Eight neutrons in the 0k17/2 shell with an attraction in J = 6 pairs alone: bounds on the lowest I = 10 level

Eight neutrons occupy one j = 17/2 orbit, a finite basis of 18 states. In MeV,
H = −n₆,
where n_J counts the pairs of angular momentum J = 0, 2, …, 16. The lowest level thus has as many J = 6 pairs as its quantum numbers permit. Bound E, the lowest of the 83 levels with total spin I = 10.

Bounds are rounded outwards (lower ones down, upper ones up), and the certificate's collected terms down. Gaps and percentages come from the printed numbers.

⟨H⟩ depends only on the mean n_J ≥ 0, so minimizing it under any conditions that every state obeys bounds E from below. There are 8·7/2 = 28 pairs, so E ≥ 28·(−1) = −28. Written as a sum over pairs, I² fixes X = 6 n₂ + 20 n₄ + 42 n₆ + 72 n₈ + 110 n₁₀ + 156 n₁₂ + 210 n₁₄ + 272 n₁₆ at I(I + 1) + 8·6·j(j + 1) = 110 + 3876 = 3986. These sum rules give −15.79, at n₆ = 363/23 and n₁₆ = 281/23.

The square of the rank-k multipole operator (k = 2, …, 17) can't be negative. Recoupled into pairs, it is G_k = 8 + 2 Σ R_k(J) n_J ≥ 0, with R_k(J) = −18{17/2 17/2 J; 17/2 17/2 k} (a 6j symbol). With v particles unpaired (the seniority), the quasi-spin Casimir gives n₀ = (8 − v)(12 − v)/36. The levels divide into 1 with v = 2, 8 with v = 4, 31 with v = 6 and 43 with v = 8, so n₀ ≤ 5/3.

Of these 17 inequalities the minimum violates seven. Each step imposes the violated one that raises the bound most. Only the closest runners-up are named, and bounds come from the unrounded minima.
1. G₄ = 8 + (14212 n₀ + 9229 n₂ + 763 n₄ − 5474 n₆ − 5126 n₈ + 935 n₁₀ + 5489 n₁₂ + 440 n₁₄ − 6256 n₁₆)/7106 is −14.9 there. Imposing G₄ ≥ 0 gives E ≥ −11.38, at n₆ ≈ 11.38, n₁₄ ≈ 16.34 and n₁₆ ≈ 0.281. In its place, G₉ (which was −3.5) would give −13.48, G₆ (which was −7.9) would give −13.97 and G₁₅ (which was −1.9) would give −14.26.
2. G₉ = 8 − (222870 n₀ − 47265 n₂ − 38985 n₄ + 72885 n₆ − 66921 n₈ + 48371 n₁₀ − 43813 n₁₂ + 78416 n₁₄ + 11084 n₁₆)/111435 is −11.0 there. Imposing G₉ ≥ 0 gives E ≥ −11.15, at n₆ ≈ 11.15, n₁₂ ≈ 6.99, n₁₄ ≈ 4.10 and n₁₆ ≈ 5.76. In its place, G₁₂ (which was −1.1) would give −11.22, G₃ (which was −2.8) would give −11.30 and G₁₆ (which was −0.25) would give −11.34.
3. G₆ ≈ 8 + 2 n₀ + 0.6347 n₂ − 0.7703 n₄ − 0.4437 n₆ + 0.6201 n₈ + 0.2212 n₁₀ − 0.6705 n₁₂ + 0.518 n₁₄ − 0.7248 n₁₆ is −3.69 there. Imposing G₆ ≥ 0 gives E ≥ −10.01, at n₆ ≈ 10.01, n₈ ≈ 1.38, n₁₂ ≈ 5.93, n₁₄ ≈ 5.88 and n₁₆ ≈ 4.81. In its place, G₁₂ (which was −3.8) would give −10.58.
4. G₁₂ ≈ 8 + 2 n₀ − 1.0065 n₂ + 0.7724 n₄ − 0.6705 n₆ + 0.5802 n₈ − 0.3031 n₁₀ − 0.5584 n₁₂ − 0.0918 n₁₄ − 0.0025 n₁₆ is −1.77 there. Imposing G₁₂ ≥ 0 gives E ≥ −9.63, at n₀ ≈ 0.577, n₆ ≈ 9.63, n₈ ≈ 1.59, n₁₂ ≈ 5.72, n₁₄ ≈ 4.48 and n₁₆ ≈ 6.01.
5. G₁₅ ≈ 8 − 2 n₀ + 0.2848 n₂ + 0.6496 n₄ − 0.6249 n₆ − 0.6388 n₈ − 0.1798 n₁₀ − 0.0196 n₁₂ − 0.0008 n₁₄ − 7×10⁻⁶ n₁₆ is −0.30 there. Imposing G₁₅ ≥ 0 gives E ≥ −9.59, at n₀ ≈ 0.507, n₄ ≈ 0.145, n₆ ≈ 9.58, n₈ ≈ 1.53, n₁₂ ≈ 5.63, n₁₄ ≈ 4.71 and n₁₆ ≈ 5.89.
Now all 17 hold. For a certificate, subtract the conditions with rounded multipliers, collect terms, and give all 28 pairs the lowest coefficient:
H ≥ H − 0.194 G₄ − 0.297 G₉ − 0.149 G₆ − 0.306 G₁₂ − 0.153 G₁₅ − 0.0026 (X − 3986)
≥ 1.5716 − 0.3980 n₀ − 0.2237 n₂ − 0.3978 n₄ − 0.3987 n₆ − 0.3979 n₈ − 0.0954 n₁₀ − 0.3985 n₁₂ − 0.3980 n₁₄ − 0.3982 n₁₆
≥ 1.5716 − 28·0.3987 ≥ −9.60. The unrounded certificate, which isn't printed, proves the stronger −9.59.
Leaving out one group at a time, the linear program falls to −13.26 without the even-rank G_k and to −11.22 without the odd-rank G_k, and can spare seniority.

Trial states in this sector bound E from above. The one of seniority 2, with n_J ≈ 1.67, 0.76, 1.61, 2.36, 2.76, 4.38, 4.12, 4.61, 5.72, gives E ≤ −2.36. One of greatest G₂, with n_J ≈ 0.23, 2.16, 2.56, 3.27, 3.05, 2.65, 2.66, 4.00, 7.42, gives E ≤ −3.27. The best I = 10 vector in 1,057 determinants (0.1 s), with n_J ≈ 0.20, 0.76, 1.51, 4.95, 2.87, 2.56, 4.62, 5.36, 5.18, gives E ≤ −4.94. The best vector's excess of 4.66 MeV over −9.60 comes from the certificate's terms (multiplier times value in the unrounded state), led by 0.306·3.30 for G₁₂ (22%), 0.297·3.35 for G₉ (21%), 0.3033·2.56 for n₁₀ (17%), 0.194·3.35 for G₄ (14%) and 0.149·3.79 for G₆ (12%).

For O of the form a†a†a† (T1) or a†a†a (T2), the three-body terms of O†O + OO† ≥ 0 cancel, which leaves 46 matrix conditions on the n_J, of size ≤ 9. Step 5 violates 31, above all T2 at rank 13/2. That one implies 20 n₀ + 106 n₄ − 37 n₆ + 56 n₈ + 27 n₁₀ − 8 n₁₂ − 6 n₁₄ − 4 n₁₆ ≥ 0, where step 5 has −340, and this cut alone gives −7.85. With all 46, a minimum (uncertified) has n_J ≈ 0.11, 0.72, 1.59, 6.11, 2.25, 1.93, 4.12, 5.89, 5.29.
conditions | E ≥ | gap | time
sum rules | −15.79 | 424% | <1 ms
linear program | −9.59 | 182% | 2 ms
+ T1 | −7.90 | 116% | 40 ms
+ T2 | −6.11 | 46% | 90 ms
Gaps to the upper bound are shares of the 2.56 MeV of binding below −2.38, the mean energy of all states. So −6.11 ≤ E ≤ −4.94 MeV, with the lower bound from the T2 row, whose own certificate isn't printed.

Adding ⟨H⟩ ≤ −4.94 and extremizing each n_J encloses its mean in the true lowest state.
J | linear program | + T1, T2
0 | 0.00 to 1.67 | 0.00 to 1.57
2 | 0.00 to 4.54 | 0.00 to 2.74
4 | 0.00 to 5.58 | 0.39 to 3.22
6 | 4.94 to 9.59 | 4.94 to 6.11
8 | 0.00 to 7.46 | 1.22 to 4.42
10 | 0.00 to 11.03 | 0.70 to 6.21
12 | 0.00 to 11.69 | 1.75 to 7.46
14 | 0.00 to 13.22 | 2.39 to 10.05
16 | 0.38 to 10.42 | 2.03 to 7.83
An average state has n₆ = 364/153, so the lowest one has at least 2.0 times as many J = 6 pairs.